Raising a lower bound with batches of operators: 10 electrons in 8 orbitals of the molecule OCN1CO1

The molecule C₂H₅NO₂ (SMILES OCN1CO1, with its heavy atoms numbered from the left). Bond lengths in Å: C2–N 1.46; C2–H7, C4–H9 1.09. We keep 10 electrons in 8 localized RHF/6-31G orbitals, and freeze the other 30. Filled in the mean field: 1 = σ(C2–N), 2 = σ(C4–H9), 3 = σ(C2–H7), 4 = sp(N), 5 = p(O1). Empty: 6 = σ*(C2–N), 7 = σ*(C2–H7), 8 = σ*(C4–H9).

Let a_p and b_p remove an up and a down electron from orbital p, and E_pq = a_p†a_q + b_p†b_q. Then H = Σ h_pq E_pq + ½ Σ (pq|rs) (E_pq E_rs − δ_qr E_ps) is defined by these rounded integrals, with h_pq = h_qp and (pq|rs) = (qp|rs) = (rs|pq). Any others are set to zero. That can drop small repulsion integrals. With that and the rounding, this H is only a model of the active space. Energies are in millihartree.
h11 = −4491, h22 = −3069, h33 = −3641, h44 = −3821, h55 = −3118, h66 = −3444, h77 = −2723, h88 = −2160, h12 = 50, h13 = −153, h14 = −149, h15 = 26, h16 = 151, h17 = −25, h18 = −44, h23 = −2, h24 = −48, h25 = 3, h26 = −38, h27 = 2, h28 = −225, h34 = −6, h35 = 18, h36 = −115, h37 = −338, h38 = −2, h45 = −22, h46 = 95, h47 = 5, h48 = 40, h56 = 89, h57 = 3, h58 = 7, h67 = −31, h68 = −7
(11|11) = 761, (11|22) = 231, (11|33) = 403, (11|44) = 516, (11|55) = 279, (11|66) = 668, (11|77) = 400, (11|88) = 235, (22|22) = 705, (22|33) = 163, (22|44) = 265, (22|55) = 156, (22|66) = 220, (22|77) = 160, (22|88) = 646, (33|33) = 696, (33|44) = 268, (33|55) = 287, (33|66) = 436, (33|77) = 638, (33|88) = 163, (44|44) = 781, (44|55) = 196, (44|66) = 485, (44|77) = 261, (44|88) = 262, (55|55) = 752, (55|66) = 307, (55|77) = 286, (55|88) = 160, (66|66) = 648, (66|77) = 434, (66|88) = 222, (77|77) = 635, (77|88) = 161, (88|88) = 643
(13|13) = 15, (14|14) = 29, (16|16) = 169, (17|17) = 15, (28|28) = 159, (36|36) = 24, (37|37) = 159, (46|46) = 30, (56|56) = 14, (67|67) = 23
(11|13) = 16, (11|14) = 12, (11|15) = 10, (11|16) = −64, (11|18) = 21, (11|26) = 13, (11|28) = 36, (11|36) = 34, (11|37) = 92, (11|46) = −38, (11|48) = −11, (11|56) = −36, (11|67) = 13, (22|14) = −10, (22|16) = −34, (22|18) = −13, (22|24) = −11, (22|26) = −18, (22|28) = 11, (22|36) = 8, (22|37) = 9, (22|46) = 16, (22|48) = 14, (33|13) = 18, (33|15) = −8, (33|16) = 86, (33|17) = 25, (33|18) = 8, (33|26) = 8, (33|28) = 18, (33|34) = −10, (33|36) = 10, (33|46) = −24, (33|56) = −16, (33|67) = 16, (44|14) = 32, (44|15) = 16, (44|16) = −141, (44|18) = 9, (44|28) = 31, (44|36) = 22, (44|37) = 31, (44|46) = 9, (44|48) = −30, (44|56) = −28, (44|67) = 11, (44|68) = −10, (55|14) = −11, (55|16) = 42, (55|28) = 22, (55|37) = 42, (55|46) = −15, (55|56) = 62, (55|58) = −12, (55|67) = −14, (66|13) = 13, (66|16) = −17, (66|18) = 18, (66|26) = 12, (66|28) = 32, (66|36) = 24, (66|37) = 107, (66|46) = −31, (66|48) = −12, (66|56) = −31, (77|13) = 11, (77|15) = −8, (77|16) = 90, (77|17) = 19, (77|18) = 9, (77|26) = 8, (77|28) = 18, (77|34) = −8, (77|37) = −12, (77|46) = −24, (77|56) = −15, (77|67) = 9, (88|14) = −10, (88|16) = −34, (88|18) = −13, (88|24) = −10, (88|26) = −16, (88|28) = −11, (88|36) = 8, (88|37) = 10, (88|46) = 14, (88|48) = 16
(13|16) = 8, (13|17) = 13, (13|36) = 16, (13|37) = 9, (13|67) = 15, (14|16) = −17, (14|46) = −21, (15|16) = −16, (16|37) = 39, (16|46) = −10, (16|68) = 9, (17|36) = 14, (17|67) = 17, (36|67) = 20, (37|46) = −10

E₀ is the lowest energy of this finite-basis H for 10 electrons with total spin 0. ⟨H⟩ is linear in the moments γ_pq = ⟨E_pq⟩ and Γ(pq|rs) = ⟨E_pq E_rs⟩ − δ_qr γ_ps, the spin-free one- and two-electron reduced density matrices (RDMs). As H is real, we can take the state to be real, with γ_pq = γ_qp and Γ(pq|rs) = Γ(rs|pq) = Γ(qp|sr). Minimizing ⟨H⟩ over all values of the moments that meet a chosen set of necessary conditions is a semidefinite program, and gives a lower bound (the variational 2-RDM method, or bootstrap).

Our operators are the excitations E_pq, the triplet excitations M_pq = √6 b_p†a_q, the singlet pairs S_pq = b_q a_p + b_p a_q, the triplet pairs T_pq = √6 a_q a_p, the hole pairs S† and T†, and c_p = √2 a_p and c†. The square roots only clear fractions. Averaging a state over all directions of its spin leaves γ and Γ unchanged, so we always do so, for trial states too. Then γ and Γ determine the averages of our operators' products.

The N-representability conditions that we impose are:
- Sum rules, two for the number of electrons and one for the total spin: Σ γ_pp = 10, Σ_r Γ(pq|rr) = 9γ_pq and Σ_r Γ(pr|rq) = −3γ_pq.
- Box bounds: 0 ≤ γ_pp ≤ 2, 0 ≤ Γ(pp|qq) ≤ 4, and any other γ is within ±1 and Γ within ±2.
- ⟨A†A⟩ ≥ 0 for each single operator A above.
- The square O†O has ⟨O†O⟩ ≥ 0 for every real combination O of the operators in a chosen basis, so that their moment matrix ⟨A†B⟩ is positive semidefinite. It has a block for each type of operator, and the constant 1 counts as type E. Complete blocks give the P (S, T), Q (S†, T†) and G (E, M) conditions.

This H is small enough to diagonalize, so we do that first. To make a trial state, we take the main kets of the exact lowest state, and optimize and round their amplitudes. This trial state, which we don't normalize, gives an upper bound. In its kets, pq creates the singlet pair a_p†b_q† + a_q†b_p†, and pp creates a_p†b_p†.
ψ = 200|11 22 33 44 55⟩ − 18|11 22 44 55 77⟩ − 18|11 33 44 55 88⟩ − 17|22 33 44 55 66⟩ − 4|11 22 33 48 55⟩ − 4|11 22 36 44 55⟩ − 3|11 22 33 55 66⟩ + 3|11 26 33 44 55⟩ − 3|14 22 33 55 66⟩ − 3|17 22 33 44 55⟩ + 3|18 22 33 44 55⟩ − 2|11 22 44 55 66⟩ + 2|11 44 55 77 88⟩ + 2|13 22 44 55 67⟩ + 2|16 22 33 44 55⟩ + 2|22 44 55 66 77⟩ − |11 22 33 44 66⟩ + |11 22 37 46 55⟩ − |16 22 37 44 55⟩ + |33 44 55 66 88⟩
Its energy is U ≈ −21665.535, and its correlation energy, counted from its first ket, is 49. The orbitals hold 1.98, 1.98, 1.98, 2.00, 2.00, 0.02, 0.02 and 0.02 electrons. By the gap we mean U minus the lower bound, and by a gain or loss a rise or fall of the lower bound. We also solve with complete blocks beforehand, and use that bound and E₀ to judge our progress and decide when to stop.

We start with these operators in the basis:
Complete blocks: S, T†
The bound is then −22674.

For a large molecule, one solve for each operator is too slow, so here we add batches of up to 8. A candidate is an operator or small group that would give its block a negative eigenvalue at the minimizer, and its square is that of the lowest eigenvector. In each round we shortlist up to 80 candidates, by cheap estimates that use ψ. Choices are made before rounding, and ties or very near ties are broken arbitrarily. Gains, losses and computed bounds follow from the rounded gaps, so a very small gain or loss shows as zero. Moments, matrix entries, weights and other diagnostics are each rounded from unrounded values, so they can disagree in the last digits, or show as zero when small. Numbers are computed in floating point unless they are called proved. Proved bounds are rounded outwards, and the windows between them come from the printed numbers, as do percentages. By the minimizer we mean the optimal moments, taken near their analytic centre if they aren't unique.

If a square averages to −v at the minimizer, forcing it up to zero should raise the bound by about kv²/2, where k is its stiffness. A new operator often gains more than that, since it allows other squares too. One extra solve gives the stiffness of every square: 1/k = gᵀ(∇²Φ)⁻¹g, where g is the gradient of that average with respect to the independent moments, and Φ = −μ Σ log det is the interior-point solver's barrier, summed over the blocks and scalar inequalities, at the central path's point with μ = gap/200.

Candidates can overlap, if they push the minimizer the same way. With C_ij = g_iᵀ(∇²Φ)⁻¹g_j, the overlap of two is C_ij/√(C_ii C_jj), and a batch's joint estimate is the maximum of w·v − wᵀCw/2 over weights w ≥ 0. We fill batches in several ways: by violation per operator, by estimate per operator, by whatever adds most to the joint estimate per operator, and by estimate within each of the two most promising blocks, if that gives a full batch that is new. To offset the factors √6, we divide the violations in blocks M, T and T† by 3 before comparing them. We then solve again for each batch and keep the best. The gains of single candidates and pairs are shown only for comparison, and the pairs are mostly those with the lowest and highest overlaps.

The dual solution is a certificate: it writes ⟨H⟩ as the bound plus nonnegative terms, such as weighted squares. A term's slack is its value in ψ, so the slacks add up to the gap and show where the bound, or ψ, falls short. In a tight certificate, an operator's square can therefore have a large weight only if the operator nearly annihilates ψ. A certificate's split into squares isn't unique, so squares that we quote in different places can come from different splits.

Round 1. The gap is 1008.
Terms with most slack, taking at most one from each block: the square of S14 − 0.81 S46 − 0.49 S16 + 0.39 S44 + … with weight 51 has 160; the square of T17† − 0.99 T36† + 0.86 T67† + 0.42 T13† + … with weight 33 has 145.
The off-diagonal moments that lower the minimizer's energy most, relative to ψ, are Γ(37|66) = −0.81 (0.00 in ψ; coefficient 214 in ⟨H⟩, counting every term with this moment), Γ(16|77) = −0.87 (0.00 in ψ; coefficient 180 in ⟨H⟩), Γ(16|44) = 0.46 (0.04 in ψ; coefficient −282 in ⟨H⟩) and Γ(16|33) = −0.62 (0.04 in ψ; coefficient 172 in ⟨H⟩).
The candidates in any of the batches:
add | lowest eigenvector of the enlarged matrix | eigenvalue −v | eigenvector's square in ψ | k | kv²/2 | gain
M25, M52 | 0.7 M52 + 0.7 M25 | −4.3 | 0.02 | 2.0 | 18 | 2
M51, M55 | 0.7 M51 + 0.7 M55 | −3.7 | <0.01 | 13 | 89 | 33
S13†, S36† | 0.7 S13† + 0.7 S36† | −0.81 | 0.009 | 510 | 167 | 67
S14†, S44† | 0.7 S14† + 0.7 S44† | −2.4 | 0 | 60 | 173 | 76
S14†, S46† | 0.8 S14† − 0.6 S46† | −0.88 | 0.001 | 780 | 302 | 89
S15†, S55† | 0.7 S55† − 0.7 S15† | −2.5 | <0.01 | 34 | 106 | 34
S55†, S56† | 0.7 S55† + 0.7 S56† | −1.6 | <0.01 | 100 | 128 | 72
T17, T67 | 0.7 T67 + 0.7 T17 | −1.5 | 0.02 | 110 | 124 | 115
T18, T48, T68 | 0.7 T68 + 0.6 T48 − 0.5 T18 | −2.0 | 0.03 | 83 | 166 | 127
Some pairs of them:
one | other | overlap | gain from both
M51, M55 | S15†, S55† | 0.95 | 34
S14†, S46† | T17, T67 | 0.21 | 190
S14†, S46† | T18, T48, T68 | −0.22 | 202
S55†, S56† | T18, T48, T68 | 0.02 | 179
The batches:
filled by | candidates | sum of estimates | joint estimate | gain
most violated | S15†, S55†; S14†, S44†; M25, M52; M51, M55 | 386 | 326 | 130
highest estimates | S14†, S46†; S13†, S36†; S55†, S56†; T17, T67 | 721 | 739 | 307
best joint estimate | S14†, S46†; S13†, S36†; T18, T48, T68 | 635 | 806 | 245
We keep S13†, S14†, S36†, S46†, S55†, S56†, T17 and T67. Since S36† puts an electron into the nearly full σ(C2–H7), it nearly annihilates ψ, and its square averages to only 0.018 there. The new certificate has S36† in the square of S13† + 0.87 S36† + 0.22 S46† + 0.1 S56† + …, with weight 58, and its cross terms with S36† supply 101 of the coefficient 172 of Γ(16|33) in ⟨H⟩.

Round 2. The gap is 701.
Slack in each block or other part of the certificate, leaving out any that rounds to zero: single operators 13, S 532, S† 1, T 2, T† 153.
Off the diagonal, the energy is lowered most by Γ(37|66) = −0.94 (0.00 in ψ; coefficient 214 in ⟨H⟩), Γ(11|37) = −0.65 (0.00 in ψ; coefficient 184 in ⟨H⟩), Γ(16|16) = −0.71 (−0.17 in ψ; coefficient 169 in ⟨H⟩) and Γ(14|44) = −1.07 (0.00 in ψ; coefficient 64 in ⟨H⟩).
The candidates in any of the batches:
add | eigenvector | −v | in ψ | k | kv²/2 | gain
S11† | 0.7 S11† + 0.6 S13† − 0.4 S55† − 0.08 S56† + … | −2.4 | 0.01 | 14 | 40 | 31
S12† | 0.7 S12† + 0.6 S14† − 0.3 S13† − 0.1 S55† + … | −1.5 | <0.01 | 11 | 12 | 4
S15† | 0.7 S15† − 0.5 S55† + 0.4 S56† + 0.2 S14† + … | −1.2 | <0.01 | 26 | 19 | 50
S17† | 0.7 S17† + 0.7 S13† + 0.3 S14† + 0.06 S36† + … | −0.48 | 0.009 | 220 | 25 | 25
S22† | 0.7 S22† − 0.5 S55† + 0.4 S14† + 0.2 S56† + … | −2.2 | 0.02 | 3.8 | 9 | 5
S25† | 0.7 S25† + 0.6 S55† − 0.3 S13† − 0.2 S56† + … | −1.6 | <0.01 | 6.9 | 9 | 3
S33† | 0.7 S33† + 0.5 S13† + 0.4 S55† − 0.3 S14† + … | −1.8 | 0.02 | 5.3 | 9 | 11
S34† | 0.7 S14† − 0.7 S34† − 0.2 S55† + 0.08 S36† + … | −1.4 | <0.01 | 20 | 20 | 16
S35† | 0.7 S35† − 0.5 S13† − 0.4 S55† + 0.07 S56† + … | −1.9 | <0.01 | 13 | 23 | 18
S44† | 0.7 S44† + 0.7 S14† − 0.1 S55† − 0.1 S13† + … | −2.4 | <0.01 | 31 | 89 | 54
S45† | 0.7 S45† + 0.6 S14† + 0.4 S55† + 0.1 S56† + … | −1.6 | <0.01 | 22 | 28 | 25
T27 | 0.8 T67 + 0.5 T27 + 0.4 T17 | −0.32 | 0.018 | 88 | 5 | 9
T28, T48, T68 | 0.7 T68 + 0.6 T48 − 0.4 T28 + … | −1.6 | 0.02 | 68 | 87 | 59
T36 | 0.7 T67 − 0.7 T36 + 0.1 T17 | −1.5 | 0.03 | 64 | 72 | 77
T37 | 0.7 T37 − 0.6 T67 − 0.4 T17 | −0.26 | 0.009 | 46 | 2 | 2
T47 | 0.7 T67 − 0.6 T47 + 0.2 T17 | −1.2 | 0.02 | 78 | 56 | 39
T78 | 0.8 T78 − 0.6 T67 − 0.2 T17 | −0.29 | 0.002 | 15 | 1 | 1
Some pairs of them:
one | other | overlap | gain from both
S12† | S33† | −0.05 | 15
S33† | S34† | 0.41 | 29
T27 | T78 | 0.37 | 16
T28, T48, T68 | T36 | −0.22 | 134
The batches:
filled by | candidates | sum of estimates | joint estimate | gain
most violated | S11†; S44†; S22†; S35†; S33†; S45†; S25†; S12† | 219 | 198 | 191
highest estimates | S44†; T36; T47; S11†; T28, T48, T68; S45† | 372 | 405 | 274
best joint estimate | S44†; T36; T47; S17†; T28, T48, T68; S11† | 369 | 435 | 262
block T only | T36; T47; T28, T48, T68; T27; T37; T78 | 223 | 255 | 151
block S† only | S44†; S11†; S45†; S17†; S35†; S15†; S34†; S12† | 256 | 240 | 241
We keep S11†, S44†, S45†, T28, T36, T47, T48 and T68. Since S11† puts an electron into the nearly full σ(C2–N), it nearly annihilates ψ, and its square averages to only 0.029 there. The new certificate has S11† in the square of S11† − 0.11 S56† − 0.08 S46† + 0.06 S13† + …, with weight 93, and its cross terms with S11† supply 21 of the coefficient 32 of Γ(11|13) in ⟨H⟩.

Round 3. The gap is 427.
Terms with most slack: the square of S66 + 0.95 S77 + 0.68 S33 + 0.6 S11 + … with weight 24 has 78; the square of T13† + 0.7 T17† − 0.68 T36† − 0.57 T57† + … with weight 38 has 25.
Off the diagonal, the energy is lowered most by Γ(11|37) = −0.50 (0.00 in ψ; coefficient 184 in ⟨H⟩), Γ(16|16) = −0.66 (−0.17 in ψ; coefficient 169 in ⟨H⟩), Γ(37|37) = −0.54 (−0.18 in ψ; coefficient 159 in ⟨H⟩) and Γ(28|66) = −0.77 (0.00 in ψ; coefficient 64 in ⟨H⟩).
The candidates in any of the batches:
add | eigenvector | −v | in ψ | k | kv²/2 | gain
M31, M33, M34 | 0.6 M33 + 0.6 M34 − 0.6 M31 | −5.4 | 0.03 | 4.7 | 69 | 41
M51, M56 | 0.7 M56 − 0.7 M51 | −0.89 | <0.001 | 48 | 19 | 21
S12† | 0.7 S12† + 0.6 S14† + 0.3 S44† + 0.2 S45† + … | −1.7 | <0.01 | 5.3 | 8 | 3
S15† | 0.7 S15† + 0.4 S11† + 0.3 S56† − 0.3 S44† + … | −1.3 | <0.01 | 26 | 22 | 48
S16† | 0.7 S16† − 0.5 S11† − 0.4 S44† − 0.3 S14† + … | −0.80 | 0.006 | 140 | 45 | 36
S17† | 0.7 S13† + 0.7 S17† + 0.2 S14† − 0.1 S11† + … | −0.50 | 0.009 | 190 | 24 | 21
S22† | 0.7 S22† + 0.5 S14† − 0.3 S11† − 0.2 S44† + … | −2.1 | 0.02 | 5.0 | 11 | 1
S24† | 0.7 S24† + 0.5 S14† − 0.3 S45† + 0.2 S44† + … | −1.6 | <0.01 | 6.3 | 8 | 2
S25† | 0.7 S25† − 0.4 S55† − 0.4 S45† + 0.3 S11† + … | −1.6 | <0.01 | 5.1 | 7 | 3
S33† | 0.7 S33† + 0.6 S13† + 0.4 S11† + 0.1 S44† + … | −2.7 | 0.02 | 13 | 47 | 33
S34† | 0.7 S34† + 0.5 S13† + 0.3 S44† − 0.3 S14† + … | −1.9 | <0.01 | 11 | 20 | 19
S35† | 0.7 S35† − 0.4 S13† − 0.4 S55† + 0.3 S11† + … | −2.0 | <0.01 | 7.5 | 15 | 13
S48† | 0.7 S44† − 0.7 S48† − 0.1 S45† + 0.1 S11† + … | −0.70 | 0.003 | 59 | 14 | 12
S66† | 0.9 S11† + 0.3 S66† + 0.2 S44† + 0.2 S36† + … | −0.48 | 0.25 | 240 | 28 | 38
Some pairs of them:
one | other | overlap | gain from both
M31, M33, M34 | S34† | 0.57 | 45
M51, M56 | S15† | −0.18 | 49
S22† | S35† | 0.01 | 15
S33† | S34† | 0.39 | 58
The batches:
filled by | candidates | sum of estimates | joint estimate | gain
most violated | S33†; S22†; S35†; S34†; S12†; S25†; S24†; S15† | 138 | 110 | 151
highest estimates | S33†; S16†; S66†; S17†; M31, M33, M34; S15† | 235 | 192 | 206
best joint estimate | S33†; S16†; S17†; S15†; M51, M56; S48†; S22† | 182 | 212 | 177
block S† only | S33†; S16†; S66†; S17†; S15†; S34†; S35†; S48† | 215 | 178 | 244
We keep S15†, S16†, S17†, S33†, S34†, S35†, S48† and S66†. To see why S11† and S66† go together, note that S11†|22 33 44 55 66⟩ = S66†|11 22 33 44 55⟩. These kets have amplitudes −17 and 200 in ψ, so they cancel in S11† + 0.085 S66†. Its square averages to 0.00010 in ψ, against 0.029 for S11† alone. The new certificate has S66† in the square of S11† + 0.2 S66† + 0.17 S44† + 0.1 S46† + …, with weight 131, and its cross terms with S66† supply 106 of the coefficient 169 of Γ(16|16) in ⟨H⟩.

Round 4. The gap is 182.6.
The candidates in any of the batches:
add | eigenvector | −v | in ψ | k | kv²/2 | gain
E12, E21 | 0.7 E12 − 0.7 E21 | −1.3 | 0.02 | 5.1 | 4.3 | 0.8
M22, M42 | 0.7 M42 + 0.7 M22 | −3.2 | <0.01 | 3.2 | 16 | 11.8
M23, M27 | 0.7 M23 + 0.7 M27 | −0.85 | 0.025 | 26 | 9.4 | 4.7
M43, M47 | 0.7 M43 − 0.7 M47 | −0.68 | 0.003 | 21 | 4.9 | 5.9
M53, M57 | 0.7 M57 − 0.7 M53 | −0.48 | <0.001 | 48 | 5.5 | 6.9
S12† | 0.7 S12† + 0.5 S14† − 0.4 S11† + 0.1 S46† + … | −1.4 | <0.01 | 7.1 | 7.0 | 4.6
S18† | 0.7 S18† + 0.6 S11† − 0.4 S14† + 0.09 S66† + … | −0.57 | 0.011 | 49 | 8.0 | 8.9
S22† | 0.7 S22† − 0.6 S11† + 0.3 S14† − 0.1 S55† + … | −3.1 | 0.02 | 2.1 | 10 | 2.6
S23† | 0.7 S23† + 0.5 S34† + 0.4 S35† − 0.2 S13† + … | −1.4 | <0.01 | 2.4 | 2.4 | 1.9
S24† | 0.7 S24† − 0.5 S11† + 0.4 S14† − 0.1 S15† + … | −1.5 | <0.01 | 3.2 | 3.6 | 2.1
S25† | 0.7 S25† − 0.5 S55† + 0.5 S15† − 0.1 S56† + … | −1.6 | <0.01 | 2.4 | 3.1 | 1.1
S37† | 0.7 S37† − 0.6 S33† + 0.3 S13† + 0.2 S11† + … | −0.35 | 0.012 | 81 | 5.0 | 8.9
S47† | 0.7 S47† + 0.7 S34† + 0.2 S13† + 0.1 S17† + … | −0.40 | 0.001 | 68 | 5.4 | 8.3
S57† | 0.7 S57† + 0.7 S35† + 0.09 S13† − 0.07 S55† + … | −0.37 | <0.001 | 150 | 10 | 10.4
S58† | 0.7 S58† − 0.7 S55† − 0.2 S15† + … | −0.52 | <0.001 | 45 | 6.1 | 5.7
S77† | S33† + 0.2 S77† + 0.08 S11† + 0.05 S17† + … | −0.25 | 0.10 | 510 | 16 | 21.0
T13 | 0.8 T67 + 0.5 T17 − 0.2 T36 + 0.2 T13 + … | −0.16 | 0.17 | 260 | 3.3 | 9.0
T26 | 0.7 T68 − 0.7 T26 − 0.04 T67 + … | −0.88 | 0.026 | 30 | 12 | 8.7
Some pairs of them:
one | other | overlap | gain from both
E12, E21 | S22† | 0.92 | 2.6
M53, M57 | S57† | 0.76 | 10.4
S24† | T13 | 0.01 | 11.2
S57† | T13 | −0.26 | 18.1
The batches:
filled by | candidates | sum of estimates | joint estimate | gain
most violated | S22†; S25†; S24†; S23†; S12†; E12, E21; S18† | 38.4 | 24 | 43.8
highest estimates | S77†; T26; S57†; S22†; S18†; M22, M42; S12† | 79.0 | 68 | 72.7
best joint estimate | S77†; T26; S57†; S22†; T13; M22, M42; S47† | 72.7 | 74 | 72.9
block S† only | S77†; S57†; S22†; S18†; S12†; S58†; S47†; S37† | 67.5 | 66 | 68.0
block M only | M22, M42; M23, M27; M53, M57; M43, M47 | 35.8 | 33 | 26.0
We keep M22, M42, S22†, S47†, S57†, S77†, T13 and T26. The new certificate has M42 in the square of M22 + 0.94 M42, with weight 3.4, and its cross terms with M42 supply −19 of the coefficient −22 of Γ(22|24) in ⟨H⟩.

Round 5. The gap is 109.7.
Slack by part: single operators 1, S 64, S† 15, T 6, T† 24.
Off the diagonal, the energy is lowered most by Γ(28|28) = −0.43 (−0.18 in ψ; coefficient 159 in ⟨H⟩), Γ(16|37) = −0.41 (−0.04 in ψ; coefficient 78 in ⟨H⟩), Γ(16|16) = −0.32 (−0.17 in ψ; coefficient 169 in ⟨H⟩) and Γ(37|37) = −0.32 (−0.18 in ψ; coefficient 159 in ⟨H⟩).
The candidates in any of the batches:
add | eigenvector | −v | in ψ | k | kv²/2 | gain
M11 | 0.7 M11 − 0.7 M42 − 0.1 M22 | −1.1 | 0.01 | 1.9 | 1.1 | 0.5
M11, M12 | 0.7 M11 + 0.6 M12 − 0.4 M42 + 0.3 M22 | −1.8 | 0.03 | 1.6 | 2.6 | 1.9
M18 | 0.7 M18 + 0.7 M22 + 0.3 M42 | −0.21 | 0.001 | 30 | 0.7 | 1.0
M21, M55 | 0.7 M55 − 0.6 M21 + 0.3 M42 − 0.3 M22 | −2.2 | 0.02 | 1.4 | 3.4 | 0.9
M26 | 0.7 M26 + 0.7 M22 + 0.1 M42 | −0.85 | 0.001 | 25 | 9.0 | 10.9
M33 | 0.7 M33 − 0.7 M42 − 0.05 M22 | −1.0 | <0.01 | 0.83 | 0.4 | 0.2
M48 | 0.6 M48 − 0.6 M42 − 0.5 M22 | −0.32 | 0.002 | 21 | 1.1 | 1.9
S12† | 0.7 S12† − 0.4 S11† + 0.4 S14† − 0.4 S22† + … | −1.4 | <0.01 | 5.3 | 5.2 | 6.2
S18† | 0.7 S18† + 0.6 S11† − 0.3 S14† + 0.3 S22† + … | −0.58 | 0.014 | 53 | 8.9 | 8.9
S23† | 0.7 S23† + 0.4 S35† + 0.4 S34† − 0.2 S33† + … | −1.2 | <0.01 | 2.0 | 1.4 | 1.8
S24† | 0.7 S24† − 0.5 S44† + 0.4 S14† + 0.2 S45† + … | −1.0 | <0.01 | 2.2 | 1.1 | 2.7
S25† | 0.7 S25† + 0.5 S15† − 0.4 S55† − 0.3 S45† + … | −1.8 | <0.01 | 2.3 | 3.7 | 1.1
S26† | 0.7 S22† − 0.7 S26† + 0.08 S11† + 0.05 S14† + … | −0.58 | 0.024 | 61 | 10 | 12.4
S37† | 0.7 S37† + 0.5 S13† + 0.3 S11† + 0.2 S17† + … | −0.15 | 0.005 | 130 | 1.5 | 3.1
S58† | 0.7 S58† − 0.7 S55† − 0.3 S15† − 0.04 S45† + … | −0.45 | <0.001 | 47 | 4.8 | 5.4
S67† | 0.9 S13† + 0.2 S36† + 0.2 S17† + 0.2 S67† + … | −0.081 | 0.062 | 550 | 1.8 | 5.9
S88† | S22† + 0.2 S88† − 0.1 S48† + … | −0.19 | 0.062 | 600 | 11 | 19.4
T57 | 0.7 T67 − 0.6 T57 + 0.2 T17 − 0.1 T36 + … | −0.36 | 0.036 | 34 | 2.2 | 3.3
T58 | 0.7 T68 + 0.6 T58 − 0.3 T26 − 0.04 T28 + … | −0.35 | 0.025 | 34 | 2.1 | 2.8
Some pairs of them:
one | other | overlap | gain from both
M11, M12 | S12† | 0.90 | 6.2
M26 | S26† | 0.93 | 12.4
M48 | S24† | −0.29 | 2.8
S23† | S26† | 0.07 | 13.0
The batches:
filled by | candidates | sum of estimates | joint estimate | gain
most violated | S25†; S12†; S23†; S24†; S18†; S26†; S58†; M11 | 36.2 | 32 | 38.0
highest estimates | S88†; S26†; M26; S18†; S12†; S58†; S25†; T57 | 54.8 | 47 | 52.6
best joint estimate | S88†; S26†; S18†; S58†; S12†; M48; T58; S37† | 44.6 | 54 | 55.0
block S† only | S88†; S26†; S18†; S12†; S58†; S25†; S67†; S23† | 46.8 | 46 | 55.0
block M only | M26; M21, M55; M11, M12; M48; M18; M33 | 17.2 | 16 | 28.7
We keep S12†, S18†, S23†, S25†, S26†, S58†, S67† and S88†. Note that S22†|11 33 44 55 88⟩ = S88†|11 22 33 44 55⟩. These kets have amplitudes −18 and 200 in ψ, so they cancel in S22† + 0.09 S88†. Its square averages to 0.00015 in ψ, against 0.032 for S22† alone. The new certificate has S88† in the square of S22† + 0.11 S88† − 0.05 S26† + …, with weight 215, and its cross terms with S88† supply 99 of the coefficient 159 of Γ(28|28) in ⟨H⟩.

Round 6. The gap is 54.7.
Slack by part: single operators 1, S 17, S† 12, T 8, T† 17.
Terms with most slack: the square of T13† − 0.91 T36† − 0.75 T57† + 0.74 T34† + … with weight 25 has 9; the square of T67 + 0.57 T17 − 0.4 T36 + 0.09 T13 + … with weight 87 has 7; the square of S37 + 0.99 S67 + 0.57 S36 − 0.49 S77 + … with weight 64 has 6.
The candidates in any of the batches:
add | eigenvector | −v | in ψ | k | kv²/2 | gain
E56, E88 | 0.8 E56 + 0.7 E88 | −0.16 | 0.015 | 150 | 1.9 | 2.7
E58, E68 | 0.7 E58 − 0.7 E68 | −0.19 | 0.009 | 120 | 2.2 | 2.7
M46 | 0.8 M22 − 0.6 M46 − 0.2 M42 | −0.054 | 0.0019 | 58 | 0.1 | 0.3
M48 | 0.7 M48 − 0.6 M42 − 0.3 M22 | −0.29 | 0.002 | 24 | 1.0 | 1.3
S24† | 0.7 S24† + 0.6 S48† − 0.2 S56† + 0.2 S18† + … | −0.24 | 0.001 | 20 | 0.6 | 3.2
S27† | 0.7 S27† − 0.6 S13† − 0.3 S12† + 0.2 S23† + … | −0.29 | 0.010 | 3.6 | 0.2 | 1.3
S28† | 0.7 S28† − 0.6 S22† − 0.4 S12† + 0.1 S25† + … | −0.21 | 0.003 | 28 | 0.6 | 2.3
S37† | 0.7 S37† − 0.5 S33† + 0.4 S13† + 0.3 S11† + … | −0.20 | 0.013 | 79 | 1.6 | 3.3
S38† | 0.7 S38† − 0.5 S23† + 0.4 S13† − 0.3 S34† + … | −0.15 | 0.011 | 18 | 0.2 | 1.1
T16 | 0.6 T16 − 0.5 T68 − 0.4 T67 + 0.3 T26 + … | −0.11 | 0.017 | 33 | 0.2 | 0.4
T18 | 0.7 T18 − 0.5 T67 − 0.3 T68 − 0.3 T48 + … | −0.14 | 0.040 | 7.1 | 0.1 | 2.3
T34 | 0.9 T67 + 0.4 T17 − 0.1 T47 + 0.1 T34 + … | −0.059 | 0.10 | 500 | 0.9 | 3.2
T37 | 0.7 T67 − 0.7 T37 + 0.3 T17 + 0.06 T13 + … | −0.10 | 0.021 | 34 | 0.2 | 0.3
T46 | 0.7 T68 + 0.7 T46 − 0.2 T26 + 0.2 T67 + … | −0.28 | 0.027 | 23 | 0.9 | 1.6
T57 | 0.8 T67 − 0.6 T57 + 0.1 T17 + 0.08 T68 + … | −0.27 | 0.039 | 42 | 1.5 | 2.8
T58 | 0.7 T68 + 0.7 T58 − 0.2 T26 − 0.06 T28 + … | −0.30 | 0.026 | 43 | 1.9 | 2.6
T78 | 0.7 T78 − 0.6 T47 − 0.3 T26 + 0.2 T17 + … | −0.31 | 0.024 | 3.7 | 0.2 | 0.8
Some pairs of them:
one | other | overlap | gain from both
E56, E88 | T58 | 0.86 | 2.8
E58, E68 | T58 | 0.80 | 2.8
S28† | S38† | −0.37 | 4.0
S38† | T16 | 0.01 | 1.2
The batches:
filled by | candidates | sum of estimates | joint estimate | gain
most violated | S27†; S24†; S28†; S37†; S38†; T78; T58; M48 | 6.3 | 7.2 | 12.8
highest estimates | T58; S37†; T57; E58, E68; E56, E88; M48 | 10.1 | 5.2 | 7.8
best joint estimate | T58; S37†; M48; S28†; M46; T34; S38†; S24† | 6.9 | 8.7 | 14.1
block T only | T58; T57; T46; T34; T16; T78; T37; T18 | 5.9 | 4.0 | 11.4
We keep M46, M48, S24†, S28†, S37†, S38†, T34 and T58. The new certificate has M46 in the square of M22 + 0.2 M42 + 0.07 M48 − 0.03 M46, with weight 78.

Round 7. The gap is 40.6.
Off the diagonal, the energy is lowered most by Γ(37|37) = −0.32 (−0.18 in ψ; coefficient 159 in ⟨H⟩), Γ(16|37) = −0.32 (−0.04 in ψ; coefficient 78 in ⟨H⟩), Γ(16|16) = −0.28 (−0.17 in ψ; coefficient 169 in ⟨H⟩) and Γ(16|44) = 0.060 (0.036 in ψ; coefficient −282 in ⟨H⟩).
The candidates in any of the batches:
add | eigenvector | −v | in ψ | k | kv²/2 | gain
E37, E46, E86 | 0.7 E86 + 0.5 E46 + 0.5 E37 | −0.17 | 0.012 | 56 | 0.8 | 1.1
E37, E86 | 0.7 E86 + 0.7 E37 | −0.11 | 0.018 | 28 | 0.2 | 0.2
E38, E76 | 0.7 E38 − 0.7 E76 | −0.13 | 0.009 | 29 | 0.2 | 0.3
M66 | 0.7 M66 − 0.7 M48 + 0.1 M46 + 0.04 M22 + … | −0.10 | 0.003 | 59 | 0.3 | 0.6
M68 | 0.8 M68 − 0.5 M48 + 0.3 M42 + 0.2 M46 + … | −0.023 | 0.030 | 160 | <0.1 | 0.2
M86 | 0.8 M46 + 0.6 M86 − 0.06 M22 − 0.03 M48 + … | −0.072 | 0.023 | 49 | 0.1 | 0.4
S27† | 0.7 S27† − 0.4 S33† − 0.3 S34† + 0.3 S35† + … | −0.15 | 0.014 | 4.0 | <0.1 | 0.4
T12 | 0.6 T28 − 0.6 T68 − 0.3 T48 + 0.05 T12 + … | −0.012 | 0.019 | 1000 | 0.1 | 0.3
T16 | 0.7 T16 − 0.7 T67 + 0.2 T68 − 0.2 T17 + … | −0.19 | 0.021 | 30 | 0.5 | 0.7
T18 | 0.7 T18 − 0.5 T67 − 0.3 T68 − 0.3 T48 + … | −0.094 | 0.039 | 7.4 | <0.1 | 1.8
T23 | 0.6 T67 + 0.6 T17 + 0.4 T36 + 0.03 T23 + … | −0.0061 | 0.039 | 650 | <0.1 | 0.1
T24 | 0.6 T28 − 0.6 T68 − 0.4 T48 + 0.024 T24 + … | −0.0034 | 0.014 | 3600 | <0.1 | 0.1
T37 | 0.7 T37 − 0.7 T67 − 0.3 T17 + 0.07 T36 + … | −0.078 | 0.024 | 29 | 0.1 | 0.2
T38 | 0.7 T38 − 0.6 T67 − 0.3 T17 + 0.2 T68 + … | −0.17 | 0.033 | 0.78 | <0.1 | 0.1
T46 | 0.7 T68 + 0.6 T46 − 0.2 T26 + 0.1 T67 + … | −0.16 | 0.024 | 25 | 0.3 | 0.8
T78 | 0.7 T78 + 0.5 T36 − 0.3 T47 − 0.2 T26 + … | −0.36 | 0.039 | 5.1 | 0.3 | 0.8
Some pairs of them:
one | other | overlap | gain from both
E37, E86 | E38, E76 | 0.91 | 0.3
E38, E76 | T78 | 0.77 | 0.8
T16 | T46 | −0.13 | 1.8
T18 | T38 | −0.29 | 1.9
The batches:
filled by | candidates | sum of estimates | joint estimate | gain
most violated | S27†; T78; E38, E76; T16; T38; E37, E86 | 1.2 | 0.8 | 2.1
highest estimates | T16; T78; T46; M66; E37, E46, E86; M86 | 2.3 | 1.4 | 2.0
best joint estimate | T16; T46; T78; M68; E37, E46, E86; T18 | 1.9 | 1.6 | 4.0
block T only | T16; T78; T46; T37; T12; T18; T24; T23 | 1.3 | 1.3 | 4.3
We keep T12, T16, T18, T23, T24, T37, T46 and T78. Note that T28|11 22 33 48 55⟩ = T24|11 22 33 44 55⟩. These kets have amplitudes −4 and 200 in ψ, so they cancel in T28 + 0.02 T24. Its square averages to 0.0014 in ψ, against 0.0036 for T28 alone.

Round 8. The gap is 36.3.
The candidates in any of the batches:
add | eigenvector | −v | in ψ | k | kv²/2 | gain
E16, E37, E61, E73 | 0.7 E16 + 0.7 E37 + 0.2 E73 + 0.2 E61 | −0.15 | 0.075 | 320 | 3.6 | 7.7
E27, E87 | 0.8 E27 + 0.6 E87 | −0.036 | 0.0064 | 85 | 0.1 | 0.0
E28, E66, E77, E82 | 0.7 E28 − 0.5 E77 + 0.4 E66 + 0.1 E82 | −0.079 | 0.017 | 81 | 0.3 | 0.8
S27† | 0.7 S27† − 0.5 S11† + 0.4 S35† + 0.2 S33† + … | −0.090 | 0.0093 | 1.8 | <0.1 | 0.0
T14 | 0.7 T68 − 0.5 T18 + 0.3 T48 − 0.014 T14 + … | −0.00092 | 0.026 | 1900 | <0.1 | 0.0
T15 | 0.6 T67 − 0.5 T18 + 0.3 T17 + 0.012 T15 + … | −0.00085 | 0.049 | 1700 | <0.1 | 0.0
T25 | T28 − 0.2 T26 − 0.08 T16 − 0.012 T25 + … | −0.00086 | 0.0040 | 2200 | <0.1 | 0.0
T27 | 0.6 T78 + 0.6 T27 − 0.4 T68 + 0.1 T26 + … | −0.10 | 0.022 | 3.2 | <0.1 | 0.0
T35 | 0.8 T67 − 0.4 T36 + 0.3 T17 − 0.017 T35 + … | −0.0016 | 0.056 | 8700 | <0.1 | 0.0
T38 | 0.5 T18 − 0.4 T38 + 0.4 T78 − 0.3 T48 + … | −0.0060 | 0.039 | 29 | <0.1 | 0.0
T56 | 0.6 T68 − 0.4 T26 − 0.4 T36 − 0.1 T56 + … | −0.0014 | 0.030 | 540 | <0.1 | 0.0
T57 | 0.7 T67 − 0.4 T36 + 0.3 T17 − 0.2 T57 + … | −0.0057 | 0.048 | 530 | <0.1 | 0.1
Some pairs of them:
one | other | overlap | gain from both
E16, E37, E61, E73 | E28, E66, E77, E82 | −0.08 | 12.8
E27, E87 | E28, E66, E77, E82 | 0.76 | 0.8
E28, E66, E77, E82 | T25 | 0.01 | 0.9
T56 | T57 | 0.31 | 0.1
The batches:
filled by | candidates | sum of estimates | joint estimate | gain
most violated | S27†; E16, E37, E61, E73; T27; E27, E87 | 3.7 | 3.8 | 8.1
highest estimates | E16, E37, E61, E73; E28, E66, E77, E82 | 3.9 | 4.2 | 12.8
best joint estimate | E16, E37, E61, E73; E28, E66, E77, E82 | 3.9 | 4.2 | 12.8
block T only | T27; T35; T57; T14; T25; T15; T38; T56 | 0.0 | <0.1 | 0.4
We keep E16, E28, E37, E61, E66, E73, E77 and E82. Note that E28|11 33 44 55 88⟩ = E82|11 22 33 44 55⟩. These kets have amplitudes −18 and 200 in ψ, so they cancel in E28 + 0.09 E82. Its square averages to 0.00008 in ψ, against 0.016 for E28 alone. The new certificate has E82 in the square of E28 + 0.12 E82 + 0.1 E66 − 0.03 E77 + …, with weight 116, and its cross terms with E82 supply 27 of the coefficient 159 of Γ(28|28) in ⟨H⟩.

With 64 operators added, the bound is −21689.06 and the gap is 23.52. We stop here to keep the program small.

To judge what completing one block would gain, we can add up kv²/2 over the negative eigenvectors that it would have at the last minimizer:
block | lowest eigenvalue | Σ kv²/2 | gain
E | −0.14 | 0.64 | 17.63
M | −0.30 | 0.43 | 7.19
S† | −0.20 | 0.06 | 0.39
T | −0.14 | 0.02 | 0.74
Completing every block, which gives all of P, Q and G, would leave a gap of 2.415. Adding the T1 and T2 conditions as well, ⟨O†O + OO†⟩ ≥ 0 for every cubic O, would leave 1.027.

Call an orbital full if it holds over 1.5 electrons in ψ, empty if under 0.5, and otherwise half-full. This is what the bound loses when a whole class of operators is taken out of the basis, leaving aside the constant and any linear operators:
block | takes electrons from | puts them into | operators | loss
E | empty | full | 3 | 12.8
E | full | empty | 3 | 12.6
E | empty | empty | 2 | 3.80
M | full | full | 2 | 0.00
M | empty | full | 2 | 0.00
S | full, full | – | 15 | 24.0
S | empty, full | – | 15 | 347
S | empty, empty | – | 6 | 395
S† | – | full, full | 15 | 639
S† | – | empty, full | 14 | 335
S† | – | empty, empty | 4 | 36.3
T | full, full | – | 5 | 1.47
T | empty, full | – | 11 | 36.4
T | empty, empty | – | 3 | 32.2
T† | – | full, full | 10 | 1451
T† | – | empty, full | 15 | 1507
T† | – | empty, empty | 3 | 3.70

The sum-of-squares certificate for the conditions that we chose, rounded to rational numbers and verified in exact arithmetic, proves E₀ ≥ −21689.06. These are some of its main squares:
weight | operator | slack
322 | E16 + 0.15 E77 + 0.12 E61 + 0.05 E73 + … | 1.9
210 | E37 + 0.21 E66 + 0.13 E73 − 0.06 E77 + … | 1.1
151 | S22† + 0.12 S88† − 0.09 S26† − 0.04 S24† + … | 0.4
134 | S88 + 0.12 S22 − 0.07 S18 + 0.05 S48 + … | 0.4
115 | S33† + 0.12 S77† + 0.09 S13† + 0.06 S16† + … | 0.7
96 | S77 + 0.13 S33 + 0.09 S17 + 0.08 S16 + … | 0.6
Note that E16|22 33 44 55 66⟩ = E61|11 22 33 44 55⟩. These kets have amplitudes −17 and 200 in ψ, so they cancel in E16 + 0.085 E61. Its square averages to 0.0017 in ψ, against 0.016 for E16 alone.

With the trial state, we have proved −21689.06 ≤ E₀ ≤ −21665.53, a window of 23.53, or 48% of ψ's correlation energy. Our earlier diagonalization gave E₀ ≈ −21666.56, so the lower bound is off by 22.50 and the upper by 1.03.